Alignment of Al₂O in 200 GW/cm²

Treat Al₂O as a rigid linear rotor with B = 3.2 GHz. A nonresonant laser of 200 GW/cm², polarized linearly, acts on its polarizability anisotropy of 2.4 Å³ (B3LYP/def2-TZVPPD). The coupling is 0.3163 GHz per Å³·GW/cm². In units of B, rounded, with constants dropped and nuclear spin ignored,

H = J² − 47.4 cos²θ,

where θ is the angle between axis and field. The angular momentum J has projection M = 1 on the field. Bound the lowest energy E in this sector, and its ⟨cos²θ⟩. All claims are about this model, not about experiment.

Bounds, including derived ones and the tabulated min U and max U, are rounded outwards (lower ones down, upper ones up). Slacks come from the printed numbers.

Put c = cos θ and write the state's θ dependence as (1 − c²)^(1/2)f(c). Then H takes f to −(1 − c²)f″ + 4cf′ + (2 − 47.4c²)f. Dropping the derivatives gives E ≥ −45.40, from c = −1. The field-free state f = 1 has ⟨c⟩ = 0 and ⟨c²⟩ = 0.2, so E ≤ −7.48.

For f = exp(∫W dc) the local energy is

U = 2 − 47.4c² + 4cW − (1 − c²)(W′ + W²),

and Barta's inequalities put E between its least and greatest values on [−1, 1]. The least is concave in W, so finding a good polynomial W is a convex problem.

W = 6.2c gives U = −4.2 − 54.84c² + 38.44c⁴, with minima −23.76 at c = ±0.84.

W = 8.76c − 3.06c³ gives U = −6.76 − 71.1576c² + 108.9288c⁴ − 62.9748c⁶ + 9.3636c⁸, with minima −22.631 at c = ±0.78 and −22.600 at c = ±1.

W = 11.484c − 9.456c³ + 3.864c⁵ gives U ≈ −9.484 − 93.4943c² + 263.5557c⁴ − 360.5737c⁶ + 251.2403c⁸ − 88.0065c¹⁰ + 14.9305c¹², with minima −22.242 at c = ±0.68 and −22.243 at c = ±0.91.

In the table, Ritz's upper bound uses a polynomial f of one degree more than W. Degree 25 gives E ≤ −22.06787982, which is 14.6 below the field-free state's energy. Slack is the distance from min U up to that bound, relative to 14.6. The moments are those of the dual optimum, an uncertified distribution on the lowest points of U.

degree of W | min U | slack | max U | Ritz | ⟨c²⟩ | time
1 | −23.8 | 12% | −4 | −19.0 | 0.711 | 40 ms
3 | −22.64 | 3.9% | −6 | −21.80 | 0.702 | 60 ms
5 | −22.25 | 1.2% | −9 | −22.0597 | 0.703 | 90 ms
7 | −22.157 | 0.61% | −11 | −22.06777 | 0.703 | 200 ms
9 | −22.110 | 0.29% | −13.3 | −22.06787921 | 0.704 | 200 ms
11 | −22.094 | 0.18% | −14.7 | −22.06787982 | 0.705 | 200 ms

The state of degree 25 has ⟨c²⟩ = 0.705. Altogether −22.094 ≤ E ≤ −22.06787982, or about −70.62 GHz for Al₂O. Barta's lower bound is closer than Ritz's upper one at degree 1.

E is concave in the coupling x = 47.4 of cos²θ, with slope −⟨cos²θ⟩. Lower bounds on either side (each from its own W), with the Ritz bound at x (rounded up), therefore enclose the slope. W of degree 1 gives E ≥ −4.5 at x = 17.4 and E ≥ −46.2 at 77.4, so (−4.5 + 22)/30 ≤ ⟨cos²θ⟩ ≤ (−22 + 46.2)/30, or 0.58 ≤ ⟨cos²θ⟩ ≤ 0.81. W of degree 3 gives E ≥ −15.8 at x = 37.4 and E ≥ −29.8 at 57.4, so (−15.8 + 22)/10 ≤ ⟨cos²θ⟩ ≤ (−22 + 29.8)/10, or 0.62 ≤ ⟨cos²θ⟩ ≤ 0.78. W of degree 11 gives E ≥ −19.996 at x = 44.4 and E ≥ −24.222 at 50.4, so (−19.996 + 22.067)/3 ≤ ⟨cos²θ⟩ ≤ (−22.067 + 24.222)/3, or 0.690 ≤ ⟨cos²θ⟩ ≤ 0.719.

Gaps and ratios use the printed bounds unless stated. Intermediate decimals and uncertified values are each rounded from full precision. The final lower bound is the table's at degree 11.